A lower bound worked in full for H₂AlNH, (3e, 3o)

The model geometry is planar C2v, with these bond lengths in Å: Al–N 1.75; N–H1 1.01; Al–H2, Al–H3 1.59. Angles: Al–N–H1 180°, H2–Al–N 117°. H is the Coulomb Hamiltonian of 3 electrons in the 3 natural orbitals of a ²B₂ CASSCF/cc-pVDZ solution, with 10 inner orbitals (7 a₁, 1 b₁, 2 b₂) kept full.

Orbitals (C2v labels; outer means beyond the valence shells):
1 (b₁): N 2pπ
2 (b₂): N 2p
3 (b₁): partly outer N p

With E_pq = Σ_σ a†_pσ a_qσ, and leaving out the constant energy of the nuclei and inner orbitals, H = Σ h_pq E_pq + ½ Σ (pq|rs)(E_pq E_rs − δ_qr E_ps). The integrals below, rounded to whole millihartrees (mEh), define this finite model, whose lower bounds say nothing about the continuum. Those not related to them by permutation symmetry are zero.
h₁₁ = −1502, h₂₂ = −1551, h₃₃ = −767, h₁₃ = −328
(11|11) = 567, (22|22) = 640, (33|33) = 462, (11|22) = 543, (11|33) = 491, (22|33) = 476
(12|12) = 29, (13|13) = 133, (23|23) = 14
(11|13) = 163, (12|23) = 13, (13|22) = 167, (13|33) = 134

Enclose its lowest doublet energy E by a trial state and a certificate short enough to check.

Energy bounds are rounded outwards (lower ones down, upper ones up), and floors on eigenvalues and the certificate's constant are rounded down. Gaps come from the printed energies.

The determinant Φ with occupations |210⟩ has E₀ = 2h₁₁ + h₂₂ + (11|11) + 2(11|22) − (12|12) = −2931. These orthogonal functions have its spin:
E₃₁²Φ/2, with coupling to Φ (13|13) = 133, lies −2h₁₁ + 2h₃₃ − (11|11) + (33|33) − 2(11|22) + 2(22|33) + (12|12) − (23|23) = 1246 above it
E₂₁E₃₂Φ, with squared norm 2 and coupling to Φ −h₁₃ − (11|13) + 2(12|23) − (13|22) = 24
On Φ and these, H − E₀ has the lower triangle [0; 133, 1246; 24, 14, 1153]. The coefficients 1, −0.11, −0.02 give E ≤ −2931 − 14.6206/1.0129 ≤ −2945.43. Full CI, which is numerically exact, gives E ≤ −2945.624, so the correlation energy E₀ − E is 14.624 mEh.

On 3 electrons, H is a sum over pairs of K = (h + h′)/2 + v, where h and h′ act on the pair's two electrons and v is their repulsion. A doublet has on average 1.5 singlet and 1.5 triplet pairs. Each costs at least K's lowest eigenvalue for its spin (the D condition). The normalized pair 11 has 2×(−1502)/2 + 567 = −935.0, and 12 has (−1502 − 1551)/2 + 543 ± 29. Here are K's blocks, as rounded lower triangles, each with a floor on its eigenvalues that was proved by exact elimination.
Singlet 11, 13, 22, 33: [−935.0; −1.4, −510.5; 29.0, 18.4, −911.0; 133.0, −42.4, 14.0, −305.0] ≥ −972.7
Singlet 12, 23: [−954.5; 16.0, −669.0] ≥ −955.4
Triplet 12, 23: [−1012.5; 10.0, −697.0] ≥ −1012.9
Triplet 13: −776.5
So E ≥ −1.5×972.7 − 1.5×1012.9 = −2978.4, a gap of 224% of the correlation energy.

Holes give the Q condition. The full shell has the Fock elements F₁₁ = −1502 + 567 + 2×543 − 29 + 2×491 − 133 = 971, F₂₂ = −1551 + 640 + 2×543 − 29 + 2×476 − 14 = 1084, F₃₃ = −767 + 462 + 2×491 − 133 + 2×476 − 14 = 1482 and F₁₃ = 290, and the energy tr(h + F) = −283. Its 3 holes have −F for h and the same repulsion, and form 1.5 singlet and 1.5 triplet pairs.
Singlet 11, 13, 22, 33: [−404.0; 25.5, −602.5; 29.0, 18.4, −444.0; 133.0, −15.6, 14.0, −1020.0] ≥ −1048.6
Singlet 12, 23: [−455.5; 35.0, −793.0] ≥ −796.6
Triplet 12, 23: [−513.5; −9.0, −821.0] ≥ −821.3
Triplet 13: −868.5
So E ≥ −283 − 1.5×1048.6 − 1.5×868.5 ≥ −3158.7, a gap of 1457%.

Subtracting squares first does better. Let γ_pq = ⟨E_pq⟩ and Γ_pq,rs = Σ_στ ⟨a†_pσ a†_qτ a_sτ a_rσ⟩ = Γ_qp,sr = Γ_rs,pq in a real state, so that ⟨H⟩ = Σ h_pq γ_pq + ½ Σ (pr|qs) Γ_pq,rs. ‖B‖² is ⟨B†B⟩ summed over any spin components, P†_pq = a†_p↑a†_q↓ + a†_q↑a†_p↓ (one term if p = q), and σ_pq = a†_p σ a_q with Pauli's matrices.
s₁ = ‖σ₁₃ − 0.11σ₃₁ − 0.04σ₂₂‖² = 0.0363γ₁₁ + 0.0048γ₂₂ + 3γ₃₃ − 2.0242Γ₁₃,₁₃ − 1.0121Γ₁₃,₃₁ − 0.0048Γ₂₂,₂₂ + 0.66Γ₁₁,₃₃ + 0.1424Γ₁₂,₂₃ + 0.0712Γ₁₂,₃₂
s₂ = ‖P†₂₂ + 0.3P†₁₁ + 0.03P†₃₃‖² = 1.0909 − 0.09γ₁₁ − γ₂₂ − 0.0009γ₃₃ + 0.045Γ₁₁,₁₁ + 0.5Γ₂₂,₂₂ + 0.00045Γ₃₃,₃₃ + 0.3Γ₁₁,₂₂ + 0.009Γ₁₁,₃₃ + 0.03Γ₂₂,₃₃
s₃ = ‖P†₁₂‖² = 2 − γ₁₁ − γ₂₂ + Γ₁₂,₁₂ + Γ₁₂,₂₁
s₄ = ‖P†₁₃ + 0.35P†₁₁‖² = 2.1225 − 1.1225γ₁₁ − γ₃₃ − 0.7γ₁₃ + 0.06125Γ₁₁,₁₁ + Γ₁₃,₁₃ + Γ₁₃,₃₁ + 0.7Γ₁₁,₁₃
s₅ = ‖P†₁₁ − 0.3P†₂₂ + 0.11P†₃₃‖² = 1.1021 − γ₁₁ − 0.09γ₂₂ − 0.0121γ₃₃ + 0.5Γ₁₁,₁₁ + 0.045Γ₂₂,₂₂ + 0.00605Γ₃₃,₃₃ − 0.3Γ₁₁,₂₂ + 0.11Γ₁₁,₃₃ − 0.033Γ₂₂,₃₃

In ⟨H⟩ − 190s₁ − 120.6s₂ − 28.1s₃ − 18.5s₄ − 27s₅, these coefficients change:
constant: −1.0909×120.6 − 2×28.1 − 2.1225×18.5 − 1.1021×27 ≥ −256.79
γ₁₁: −1502 − 0.0363×190 + 0.09×120.6 + 28.1 + 1.1225×18.5 + 27 ≈ −1422.18
γ₂₂: −1551 − 0.0048×190 + 120.6 + 28.1 + 0.09×27 ≈ −1400.78
γ₃₃: −767 − 3×190 + 0.0009×120.6 + 18.5 + 0.0121×27 ≈ −1318.06
γ₁₃: −656 + 0.7×18.5 = −643.05
Γ₁₁,₁₁: 283.5 − 0.045×120.6 − 0.06125×18.5 − 0.5×27 ≈ 263.44
Γ₁₂,₁₂: 543 − 28.1 = 514.9
Γ₁₂,₂₁: 29 − 28.1 = 0.9
Γ₁₃,₁₃: 491 + 2.0242×190 − 18.5 ≈ 857.1
Γ₁₃,₃₁: 133 + 1.0121×190 − 18.5 ≈ 306.8
Γ₂₂,₂₂: 320 + 0.0048×190 − 0.5×120.6 − 0.045×27 ≈ 259.4
Γ₃₃,₃₃: 231 − 0.00045×120.6 − 0.00605×27 ≈ 230.78
Γ₁₁,₁₃: 326 − 0.7×18.5 = 313.05
Γ₁₁,₂₂: 29 − 0.3×120.6 + 0.3×27 = 0.92
Γ₁₁,₃₃: 133 − 0.66×190 − 0.009×120.6 − 0.11×27 ≈ 3.54
Γ₁₂,₂₃: 26 − 0.1424×190 ≈ −1.06
Γ₁₂,₃₂: 334 − 0.0712×190 ≈ 320.47
Γ₂₂,₃₃: 14 − 0.03×120.6 + 0.033×27 ≈ 11.27
Sharing each, unrounded, among its equal moments gives new integrals, and a new K.
Singlet 11, 13, 22, 33: [−895.30; −5.99, −206.22; 0.92, 18.38, −881.99; 3.54, −37.85, 11.27, −856.50] ≥ −895.64
Singlet 12, 23: [−895.68; −1.05, −869.42] ≥ −895.73
Triplet 12, 23: [−897.48; 0.00, −897.42] ≥ −897.48
Triplet 13: at least −819.83
So E ≥ −256.79 − 1.5×895.73 − 1.5×897.48 ≥ −2946.61, a gap of 6.7%, and with the short trial state −2946.61 ≤ E ≤ −2945.43.

What each square buys, with the weights optimized afresh each time:
square | E ≥ with those up to it | E ≥ with all but it
s₁ | −2963.5 | −2956.2
s₂ | −2959.7 | −2962.9
s₃ | −2947.8 | −2957.8
s₄ | −2946.6 | −2947.8
s₅ | −2946.5 | −2946.6

A semidefinite program over all squares of aa, a†a† and a†a (DQG) certifies −2945.912 (a gap of 2.0%, in 0.02 s). Adding T1 and T2′, the sums of two squares of cubic operators whose three-electron terms cancel, gives −2945.625 (exact but for rounding).